An exciton on an ionized acceptor in a cavity of radius 6: a lower bound from the local energy, built term by term

Particles 1 and 2 move with masses 1 and 2 and charges −1 and 1, around a fixed particle 3 of charge −1. The distances of 1 and 2 from 3 are a and b, and from each other u. Throughout, ∇² stands for Σ∇ᵢ²/mᵢ and ∇f·∇g for Σ∇ᵢf·∇ᵢg/mᵢ, summed over the moving particles. A hard wall confines them to a ≤ 6 and b ≤ 6. E is the ground-state energy. In units with ħ = 1, in which the Coulomb energy of unit charges at unit distance is 1,
  H = −∇²/2 + V, with V = 1/a − 1/b − 1/u.
A large variational calculation gives E ≈ −0.86529 (computed). The task is to prove a lower bound without a basis set.

The configurations are |a − b| ≤ u ≤ a + b, with a ≤ 6 and b ≤ 6. The cosines of the triangle's angles at 1, 2 and 3 are c₁ = (a² + u² − b²)/(2au), c₂ = (b² + u² − a²)/(2bu) and c = (a² + b² − u²)/(2ab). The lowest state is unique and has no nodes, so it is a function of a, b and u. With Δ = ∇²,
  |∇a|² = 1, |∇b|² = 1/2, |∇u|² = 3/2, ∇a·∇b = 0, ∇a·∇u = c₁, ∇b·∇u = c₂/2, Δa = 2/a, Δb = 1/b, Δu = 3/u.

The local energy of φ = exp(−S) is
  W = Hφ/φ = V + ΔS/2 − |∇S|²/2.
For any state ψ of this form, integration by parts gives ⟨ψ|H − W|ψ⟩ = ∫|∇ψ − ψ∇φ/φ|²/2 ≥ 0, so E ≥ inf W (Barta's inequality). Here S must be finite inside the region. It may have cusps, but no kink across a surface, which would add a delta function to W. W is concave in the coefficients of S, so optimizing them is a convex problem with one constraint for each configuration, and only a few constraints are active. Adding a multiple of f to S changes W at the rate Δf/2 − ∇S·∇f. It can raise the best bound by at most its coefficient times the sum of these rates, weighted by the active constraints' Lagrange multipliers. Limits are for ε → 0⁺. Where W diverges, the constraint is that its leading coefficient is not negative, and the rates are those of that coefficient. The rates use the printed coefficients. Multipliers and optimized values are only computed. The multipliers add up to 1, apart from those where W diverges, and negligible ones are left out. “Proved” means that W ≥ the bound, with its denominators cleared, was verified rigorously for all configurations by Bernstein subdivision. Proved bounds are rounded down, and the gaps and their percentages come from the bounds and E as printed.

Start with S = αa + βb + γu + δ ln(36 − a²) + η ln(36 − b²), for which
  W = (α + 1)/a + (β − 2)/(2b) + (3γ − 2)/(2u) − 3γ²/4 − 3δ/(36 − a²) − 2δa²/(36 − a²)² − 3η/(2(36 − b²)) − ηb²/(36 − b²)² − (α − 2δa/(36 − a²))²/2 − (β − 2ηb/(36 − b²))²/4 − γc₁(α − 2δa/(36 − a²)) − γc₂(β − 2ηb/(36 − b²))/2.
With η = 0, δ = −0.7, γ = 0.67, β = 2 and α = −0.2, E ≥ −1.76 is proved, which leaves a gap of 0.89 to the computed E.
At the optimum, the active constraints are:
  (1) a = 4.8, b = 4.6, u = 9.4 (in line on opposite sides of 3): multiplier 0.57
  (2) a = 2.9, b = 5.81, u = 2.91 (in line on the same side of 3): multiplier 0.43
  (3) a = 2 + ε, b = ε, u = 2 (particle 2 at 3, in line on the same side of 3): εW → β/2 − 1, multiplier 2.5
  (4) a = 3, b = 3, u = ε (particles 1 and 2 together): εW → 3γ/2 − 1, multiplier 1.3
  (5) a = 2 − ε, b = 6 − ε, u = 4 (particle 2 at the wall, in line on the same side of 3): ε²W → −η²/4 − η/4, multiplier 0.73
Constraint (1) lies on a = b + ℓ, u = 2b + ℓ for some ℓ, where
  W = (β − 2)/(2b) + (3γ − 2)/(2(2b + ℓ)) − 3η/(2(36 − b²)) − ηb²/(36 − b²)² − 3δ/((6 + b + ℓ)(6 − b − ℓ)) − 2δ(b + ℓ)²/((6 + b + ℓ)²(6 − b − ℓ)²) + (α + 1)/(b + ℓ) − (α + γ − 2δ(b + ℓ)/((6 + b + ℓ)(6 − b − ℓ)))²/2 − (β + γ − 2ηb/(36 − b²))²/4.

Each new term comes from a scan of simple ones, with constants sized from the variational wave function. Every candidate in turn is added, with all the coefficients roughly optimized, and one is picked by how much of the gap it closes, with a penalty for a long Δf. The other candidates shown are sampled afterwards, favouring those that gain, but leaving out any that beat it or nearly tie. Pairs of the candidates shown are tried too, though some may be skipped. A pair is kept only if it looks clearly better than those tried that include the term picked and have no tiny coefficient. The search also tries dropping a term that it added earlier, or changing any constant in it. These tries are reported only when they are adopted.

Round 1. About 200 candidates are tried for a term ζf, including these:
  f = (u − a)/(20 + a + u), Δf = −2/(a(20 + a + u)) + 3/(u(20 + a + u)) − 2(u − a)/(a(20 + a + u)²) − 3(u − a)/(u(20 + a + u)²) − 1/(20 + a + u)² + (5 + 4c₁)(u − a)/(20 + a + u)³.
  f = (a − b)²/(1 + u)², Δf = 4(a − b)/(a(1 + u)²) − 2(a − b)/(b(1 + u)²) + 3/(1 + u)² − 6(a − b)²/(u(1 + u)³) + 4(a − b)(c₂ − 2c₁)/(1 + u)³ + 9(a − b)²/(1 + u)⁴.
  f = ln(30 + b² + u²), Δf = 2(180 + a² + 4b² + 2u²)/(30 + b² + u²)².
  f = a²/(1 + b + u), Δf = 6/(1 + b + u) − a²/(b(1 + b + u)²) − 3a²/(u(1 + b + u)²) − 4ac₁/(1 + b + u)² + 2a²(2 + c₂)/(1 + b + u)³.
With all the coefficients optimized again:
  f | rates at (1), (2), (3), (4), (5) | weighted sum | best ζ | bound
  (u − a)/(20 + a + u) | −0.029, −0.10, 0, 0.074, 0 | 0.037 | 39 | −1.37
  (a − b)²/(1 + u)² | 0.015, −0.48, −0.22, 0, 0 | −0.75 | no gain (meaning under about 1% of what is left to gain)
  ln(30 + b² + u²) | −0.38, −0.32, 0, 0, 0 | −0.35 | −4.2 | −1.07
  a²/(1 + b + u) | −0.11, 1.1, −0.22, −0.84, 0 | −1.2 | no gain
Keep ln(30 + b² + u²), so that S = αa + βb + γu + δ ln(36 − a²) + η ln(36 − b²) + ζ ln(30 + b² + u²).
With ζ = −4.2, η = 0, δ = −0.7, γ = 0.7, β = 2.13 and α = 0.24, E ≥ −1.08 is proved, which leaves a gap of 0.21.
At the optimum, the active constraints are:
  (1) a = 1.81, b = 0.35, u = 2.16 (in line on opposite sides of 3): multiplier 0.61
  (2) a = 4.13, b = 0.73, u = 3.4 (in line on the same side of 3): multiplier 0.26
  (3) a = 2.05, b = 2.39, u = 0.34 (in line on the same side of 3): multiplier 0.11
  (4) a = 5.6, b = 5.1, u = 0.5 (in line on the same side of 3): multiplier 0.02
  (5) a = 2 − ε, b = 6 − ε, u = 4 (particle 2 at the wall, in line on the same side of 3): ε²W → −η²/4 − η/4, multiplier 0.0013

Round 2. About 200 candidates are tried for a term κf, including these:
  f = au/(a + b + u), Δf = (a⁴ + 6a³b − 2a³u + 7a²b² − a²u² − 4ab²u − 2b⁴ + 6b²u² + 4bu³)/(2abu(a + b + u)²).
  f = a²u, Δf = 3a²/u + 6u + 4ac₁.
  f = (a − b)/(3 + a + b), Δf = −(9a − 18b + 9a² − 18b² + 2a³ − 4b³)/(ab(3 + a + b)³).
  f = abu/(5 + a + b + u)².
  f = au, Δf = 3a/u + 2u/a + 2c₁.
  f = u²/(2 + a + b + u), Δf = 9/(2 + a + b + u) − 2u²/(a(2 + a + b + u)²) − u²/(b(2 + a + b + u)²) − u(9 + 4c₁ + 2c₂)/(2 + a + b + u)² + 2u²(3 + 2c₁ + c₂)/(2 + a + b + u)³.
  f = bu/(a + b + u), Δf = 3b/(u(a + b + u)) + u/(b(a + b + u)) + c₂/(a + b + u) − 2bu/(a(a + b + u)²) − b(6 + 2c₁ + c₂)/(a + b + u)² − u(2 + c₂)/(a + b + u)² + 2bu(3 + 2c₁ + c₂)/(a + b + u)³.
With all the coefficients optimized again:
  f | rates at (1), (2), (3), (4), (5) | weighted sum | best κ | bound
  au/(a + b + u) | −0.24, 0.25, 0.98, 0.34, 0 | 0.033 | no gain
  a²u | 3.2, 17, 10, 24, 0 | 8.0 | 0.00062 | −1.063
  (a − b)/(3 + a + b) | −0.074, 0.033, 0.21, −0.15, 0 | −0.016 | −1.6 | −1.057
  abu/(5 + a + b + u)² | 0.0095, −0.029, 0.12, 0.057, 0 | 0.013 | 1.3 | −1.056
  au | −0.53, 3.4, 5.5, 4.4, 0 | 1.3 | 0.0070 | −1.061
  u²/(2 + a + b + u) | −0.54, 0.60, 0.50, 0.17, 0 | −0.12 | −0.58 | −1.031
  bu/(a + b + u) | 0.11, −0.12, 1.3, 0.28, 0 | 0.18 | 0.79 | −0.974
Keep bu/(a + b + u), so that S = αa + βb + γu + δ ln(36 − a²) + η ln(36 − b²) + ζ ln(30 + b² + u²) + κbu/(a + b + u).
With κ = 0.8, ζ = −1.7, η = −0.08, δ = −0.8, γ = 0.33, β = 1.7 and α = 0.1, E ≥ −0.978 is proved, which leaves a gap of 0.11.
At the optimum, the active constraints are:
  (1) a = 2.68, b = 0.49, u = 2.8 (99° apart as seen from 3): multiplier 0.97
  (2) a = 5.6, b = 5.16, u = 0.44 (in line on the same side of 3): multiplier 0.02
  (3) a = 4.6, b = 5.6, u = 10.2 (in line on opposite sides of 3): multiplier 0.01
  (4) a = 1.45ε, b = ε, u = 0.45ε (both at 3, in line on the same side of 3): the coefficient of 1/ε in W, multiplier 0.061

Round 3. About 200 candidates are tried for a term νf, including these:
  f = b²/(1 + b), Δf = 3/(1 + b) − 3b/(1 + b)² + b²/(1 + b)³.
  f = bu/(1 + b + u), Δf = 3b/(u(1 + b + u)) + u/(b(1 + b + u)) + c₂/(1 + b + u) − b(6 + c₂)/(1 + b + u)² − u(2 + c₂)/(1 + b + u)² + 2bu(2 + c₂)/(1 + b + u)³.
  f = a², Δf = 6.
  f = bu/(2 + a + b + u), Δf = 3b/(u(2 + a + b + u)) + u/(b(2 + a + b + u)) + c₂/(2 + a + b + u) − 2bu/(a(2 + a + b + u)²) − b(6 + 2c₁ + c₂)/(2 + a + b + u)² − u(2 + c₂)/(2 + a + b + u)² + 2bu(3 + 2c₁ + c₂)/(2 + a + b + u)³.
  f = a/(3 + b + u), Δf = 2/(a(3 + b + u)) − a/(b(3 + b + u)²) − 3a/(u(3 + b + u)²) − 2c₁/(3 + b + u)² + 2a(2 + c₂)/(3 + b + u)³.
  f = (u − a)²/(20 + a + u), Δf = −4(u − a)/(a(20 + a + u)) + 6(u − a)/(u(20 + a + u)) + (5 − 4c₁)/(20 + a + u) − 2(u − a)²/(a(20 + a + u)²) − 3(u − a)²/(u(20 + a + u)²) − 2(u − a)/(20 + a + u)² + (5 + 4c₁)(u − a)²/(20 + a + u)³.
  f = (a − b)²/(10 + u), Δf = 4(a − b)/(a(10 + u)) − 2(a − b)/(b(10 + u)) + 3/(10 + u) − 3(a − b)²/(u(10 + u)²) + 2(a − b)(c₂ − 2c₁)/(10 + u)² + 3(a − b)²/(10 + u)³.
With all the coefficients optimized again:
  f | rates at (1), (2), (3), (4) | weighted sum | best ν | bound
  b²/(1 + b) | 0.15, −0.31, −1.0, 0 | 0.13 | 0.16 | −0.956
  bu/(1 + b + u) | −0.074, 0.65, −0.66, 0 | −0.065 | −0.53 | −0.960
  a² | 1.2, −27, −3.6, 0 | 0.59 | 0.037 | −0.960
  bu/(2 + a + b + u) | −0.023, 0.37, −0.54, 0 | −0.020 | −0.48 | −0.969
  a/(3 + b + u) | 0.019, −0.36, 0.0089, 0.23 | 0.025 | 0.62 | −0.965
  (u − a)²/(20 + a + u) | 0.019, −1.4, −0.32, 0 | −0.013 | no gain
  (a − b)²/(10 + u) | 0.12, −0.053, 0.026, 0 | 0.12 | 0.16 | −0.960
Keep b²/(1 + b), so that S = αa + βb + γu + δ ln(36 − a²) + η ln(36 − b²) + ζ ln(30 + b² + u²) + κbu/(a + b + u) + νb²/(1 + b).
With ν = 0.16, κ = 0.8, ζ = −1.84, η = −0.002, δ = −0.8, γ = 0.35, β = 1.6 and α = 0.11, E ≥ −0.961 is proved, which leaves a gap of 0.096.
At the optimum, the active constraints are:
  (1) a = 2.63, b = 0.52, u = 2.69 (91° apart as seen from 3): multiplier 0.87
  (2) a = 4.69, b = 5.74, u = 10.43 (in line on opposite sides of 3): multiplier 0.06
  (3) a = 4.67, b = 5.73, u = 10.4 (in line on opposite sides of 3): multiplier 0.03
  (4) a = 2.4, b = 3, u = 0.6 (in line on the same side of 3): multiplier 0.02
  (5) a = 5.61, b = 5.15, u = 0.46 (in line on the same side of 3): multiplier 0.02
  (6) a = 2 + ε, b = ε, u = 2 (particle 2 at 3, in line on the same side of 3): εW → β/2 + κ/4 − 1, multiplier 0.22
  (7) a = 1.64ε, b = ε, u = 0.64ε (both at 3, in line on the same side of 3): the coefficient of 1/ε in W, multiplier 0.065

Round 4. About 190 candidates are tried for a term τf, including these:
  f = ln(2 + a + b + u), Δf = 2/(a(2 + a + b + u)) + 1/(b(2 + a + b + u)) + 3/(u(2 + a + b + u)) − (3 + 2c₁ + c₂)/(2 + a + b + u)².
  f = ln(10 + a² + b² + u²), Δf = 6(30 + 2a² + 3b² + u²)/(10 + a² + b² + u²)².
  f = 1/(1 + b + u), Δf = −1/(b(1 + b + u)²) − 3/(u(1 + b + u)²) + 2(2 + c₂)/(1 + b + u)³.
  f = u(a − b)/(10 + a + b).
  f = a²u.
With all the coefficients optimized again:
  f | best τ | bound
  ln(2 + a + b + u) | 0.27 | −0.947
  ln(10 + a² + b² + u²) | −0.11 | −0.955
  1/(1 + b + u) | −0.33 | −0.939
  u(a − b)/(10 + a + b) | no gain
  a²u | no gain
Keep 1/(1 + b + u), so that S = αa + βb + γu + δ ln(36 − a²) + η ln(36 − b²) + ζ ln(30 + b² + u²) + κbu/(a + b + u) + νb²/(1 + b) + τ/(1 + b + u).
With τ = −0.3, ν = 0.15, κ = 1.1, ζ = −0.8, η = 0, δ = −0.78, γ = 0.16, β = 1.445 and α = 0.12, E ≥ −0.942 is proved, which leaves a gap of 0.077.
At the optimum, the active constraints are:
  (1) a = 2.67, b = 0.52, u = 2.64 (81° apart as seen from 3): multiplier 0.71
  (2) a = 3.53, b = 0.95, u = 4.48 (in line on opposite sides of 3): multiplier 0.21
  (3) a = 1, b = 0.4, u = 0.6 (in line on the same side of 3): multiplier 0.03
  (4) a = 2.6, b = 3.5, u = 0.9 (in line on the same side of 3): multiplier 0.03
  (5) a = 5.59, b = 5.17, u = 0.42 (in line on the same side of 3): multiplier 0.02
  (6) a = 5.99 + ε, b = ε, u = 5.99 (particle 2 at 3, in line on the same side of 3): the coefficient of 1/ε in W, multiplier 0.3
  (7) a = 2 − ε, b = 6 − ε, u = 4 (particle 2 at the wall, in line on the same side of 3): ε²W → −η²/4 − η/4, multiplier 0.0004

Round 5. About 180 candidates are tried for a term ξf, including these:
  f = ab, Δf = a/b + 2b/a.
  f = ln(3 + a), Δf = 2/(a(3 + a)) − 1/(3 + a)².
  f = au/(20 + a + b + u), Δf = 3a/(u(20 + a + b + u)) + 2u/(a(20 + a + b + u)) + 2c₁/(20 + a + b + u) − a(6 + 2c₁ + c₂)/(20 + a + b + u)² − au/(b(20 + a + b + u)²) − 2u(2 + c₁)/(20 + a + b + u)² + 2au(3 + 2c₁ + c₂)/(20 + a + b + u)³.
  f = u(a − b)/(3 + a + b).
With all the coefficients optimized again:
  f | best ξ | bound
  ab | no gain
  ln(3 + a) | −2.5 | −0.921
  au/(20 + a + b + u) | 0.49 | −0.936
  u(a − b)/(3 + a + b) | no gain
Keep ln(3 + a), so that S = αa + βb + γu + δ ln(36 − a²) + η ln(36 − b²) + ζ ln(30 + b² + u²) + κbu/(a + b + u) + νb²/(1 + b) + τ/(1 + b + u) + ξ ln(3 + a).
With ξ = −2.5, τ = −0.5, ν = 0.13, κ = 1.2, ζ = −0.8, η = 0, δ = −0.67, γ = 0.152, β = 1.39 and α = 0.547, E ≥ −0.924 is proved, which leaves a gap of 0.059.

So far, S = 0.547a + 1.39b + 0.152u − 0.67 ln(36 − a²) − 0.8 ln(30 + b² + u²) + 1.2bu/(a + b + u) + 0.13b²/(1 + b) − 0.5/(1 + b + u) − 2.5 ln(3 + a)
gives E ≥ −0.924. The gap is 6.6% of the first one. Optimized, all the terms give −0.921, and leaving out one that was added earlier would give:
  without ln(30 + b² + u²): −0.932
  without bu/(a + b + u): −1.047
  without b²/(1 + b): −0.935
  without 1/(1 + b + u): −0.953

The search went further. Those steps are left out, as each gained little or was not proved, but they did lead to a better bound. The best one proved is E ≥ −0.918, which leaves a gap of 0.053, and comes from
  S = 0.53a + 1.442b + 0.18u − 0.75 ln(36 − a²) − 0.9 ln(36 − b²) − 0.91 ln(30 + b² + u²) + 1.1bu/(a + b + u) + 0.1b²/(1 + b) − 0.4/(1 + b + u) − 2.5 ln(3 + a) − 0.013b³.